Three qubits on a chain with ZZ coupling, and two modes with transverse and longitudinal coupling

With Pauli matrices X, Y, Z and untruncated oscillators a and b, in units of a's quantum,
H = 0.25(Z₁ + Z₂ + Z₃) + 0.25(Z₁Z₂ + Z₂Z₃) + a†a + 2b†b + 0.4X₂(a + a†) + 0.3(Z₁ − Z₂ + Z₃)(b + b†).
Bound the ground energy E from below, by sums of squares and by constraints on the ground state's moments.

Bounds are rounded outwards (lower ones down, upper ones up). Gaps and percentages come from the printed numbers, unless stated otherwise.

H is real and commutes with Z₃, Z₁, Z₂(−1)^(a†a) and the relabelling (3 → 1, 1 → 3). A Ritz state with up to 8 quanta gives E ≤ −1.24061543, which is S ≈ 0.491 below the uncoupled level at −0.750. Dropping the squares A†A with A = 0.4X₂ + a and 2A†A with A = 0.15(Z₁ − Z₂ + Z₃) + b leaves −0.295 + 0.25(Z₁ + Z₂ + Z₃) + 0.34(Z₁Z₂ + Z₂Z₃) − 0.09Z₁Z₃, so E ≥ −1.3150, a gap of 0.15 S.

Any other squares A†A may be dropped too, if what remains acts on the qubits alone. Letting A combine a, a†, b, b† and qubit operators of the same symmetry gives −1.2486, closing 89% of that gap. Further terms in A, the best pair first, with the runners-up in brackets:
Z₂a and Z₂a†: −1.2448, 94% closed (in their place, the pair with Z₁Z₂Z₃a would reach about −1.2448 and that with iY₂a −1.2452).
X₂b and X₂b†: −1.24137, 99% closed (in their place, the pair with iY₂b would reach about −1.24137 and that with Z₁X₂Z₃b −1.24137).
iY₂b and iY₂b†: −1.24080, 99.8% closed (in their place, the pair with iZ₁Y₂Z₃b would reach about −1.24080 and that with Z₁Z₂Z₃a −1.24137).

Pruned and rounded, such a certificate is H = R + Σ Qᵢⱼvᵢ†vⱼ, with Q positive semidefinite and given by its lower triangle:
v = (X₂, iY₂, Z₁X₂ + X₂Z₃, a, a†, Z₂a, Z₂a†),
Q = [0.1; 0.025, 0.264; 0.022, −0.1, 0.057; 0.168, 0.013, 0.021, 0.491; 0, 0.045, −0.021, −0.007, 0.01; 0.032, 0.187, −0.021, −0.01, 0.007, 0.489; 0, 0.045, −0.021, −0.007, 0.01, 0.007, 0.01].
v = (Z₁ + Z₃, Z₂, b),
Q = [0.046; −0.045, 0.046; 0.3, −0.3, 2].
Expanding reproduces H's terms with oscillators, for example:
X₂a: 0.168 + 0.187 + 0.045 = 0.4
Z₁b: 0.3
Z₂b: −0.3
a†a: 0.491 + 0.01 + 0.489 + 0.01 = 1
b†b: 2
iY₂a: −0.032 − 0.013 + 0.045 = 0
Z₁X₂a: 0.021 − 0.021 = 0
iZ₁Y₂a: 0.021 − 0.021 = 0
a²: −0.007 + 0.007 = 0
Z₂a²: −0.007 + 0.007 = 0
What remains is R = −0.636 + 0.206(Z₁ + Z₃) + 0.28Z₂ + 0.14(Z₁Z₂ + Z₂Z₃) − 0.206Z₁Z₃, whose lowest eigenvalue gives E ≥ −1.254. This short version closes 82% of the first gap.

Allowing every A that is linear in the oscillators is the same as minimizing ⟨H⟩ over moments of degree 2 with all ⟨A†A⟩ ≥ 0, and gives −1.24080. An eigenstate also has ⟨[H, O]⟩ = 0, which that optimum violates. Of the most violated cases, these four gain most, with shares from unrounded bounds:
[H, X₂a] = −0.4 − X₂a + 0.5iY₂a + 0.5i(Z₁Y₂a + Y₂Z₃a) − 0.6i(Y₂ab + Y₂b†a) has the mean 0.0014. Imposed alone, it closes under 1% of what is left.
[H, Z₁X₂Z₃a] = −0.4Z₁Z₃ + 0.5i(Z₁Y₂a + Y₂Z₃a) − Z₁X₂Z₃a + 0.5iZ₁Y₂Z₃a − 0.6i(Z₁Y₂Z₃ab + Z₁Y₂Z₃b†a) has the mean 0.0014. Imposed alone, it closes under 1% of what is left.
[H, Z₁X₂a] = −0.4Z₁ + 0.5iY₂a − Z₁X₂a + 0.5iZ₁Y₂a + 0.5iZ₁Y₂Z₃a − 0.6i(Z₁Y₂ab + Z₁Y₂b†a) has the mean −0.0014. Imposed alone, it closes under 1% of what is left.
[H, iY₂a] = −0.4Z₂ + 0.5X₂a − iY₂a + 0.5(Z₁X₂a + X₂Z₃a) − 0.8(Z₂a² + Z₂a†a) − 0.6(X₂ab + X₂b†a) has the mean −0.0014. Imposed alone, it closes under 1% of what is left.
A ground state has ⟨O†[H, O]⟩ ≥ 0 as well, since O cannot lower its energy. The cases that limit the fourth moments are
O = a²: ⟨0.8X₂a†²a + 2a†²a²⟩ ≤ 0.
O = ab: ⟨0.3(Z₁a†b†a − Z₂a†b†a + Z₃a†b†a) + 0.4X₂a†b†b + 3a†b†ab⟩ ≤ 0.
O = b²: ⟨0.6(Z₁b†²b − Z₂b†²b + Z₃b†²b) + 4b†²b²⟩ ≤ 0.

In the table O runs over the products whose commutator fits the degree, and ⟨Oᵢ†[H, Oⱼ]⟩ is a positive matrix. A row keeps the bound from a subset of its constraints if that came out higher.
constraints | moments | lower bound | gap/S | time
degree 2: squares | 53 | −1.24080 | 3.8e-4 | 30 ms
and [H, O] | 53 | −1.24076 | 2.9e-4 | 30 ms
and O†[H, O] | 53 | −1.24076 | 2.9e-4 | 70 ms
degree 4: squares alone | 227 | −1.24080 | 3.8e-4 | 0.1 s
and O†[H, O] for O = a², ab, b² | 227 | −1.24061591 | 9.8e-7 | 0.2 s
and [H, O] | 227 | −1.24061578 | 7.1e-7 | 0.3 s
and O†[H, O] | 227 | −1.24061578* | 7.1e-7 | 1 s
*Proved, but the solver was too inaccurate to tell whether these constraints give more.
Squares of degree 4 alone gain nothing, as their quartic terms cannot cancel. The solver's residuals are bounded with the ground state's ‖aᵏψ‖ ≤ 0.4ᵏ and ‖bᵏψ‖ ≤ 0.45ᵏ, which follow from taking those powers for O. Maximizing ⟨H⟩ under the last row's constraints gives E ≤ −1.240599 with no trial state.

With ⟨H⟩ held below the Ritz bound, the sixth row encloses these moments of the equal mixture of ground states:
moment | first row's optimum (uncertified) | proved
⟨Z₁⟩ | −1.000 | [−1.0000, −0.9999]
⟨Z₂⟩ | 0.910 | [0.9104, 0.9105]
⟨Z₁Z₂⟩ | −0.910 | [−0.9105, −0.9104]
⟨X₂a⟩ | −0.224 | [−0.2231, −0.2230]
⟨Z₁b⟩ | −0.436 | [−0.4366, −0.4365]
⟨Z₂b⟩ | 0.410 | [0.4103, 0.4104]
⟨a²⟩ | 0.090 | [0.0892, 0.0893]
⟨a†a⟩ | 0.053 | [0.0523, 0.0524]
⟨b†b⟩ | 0.192 | [0.1915, 0.1916]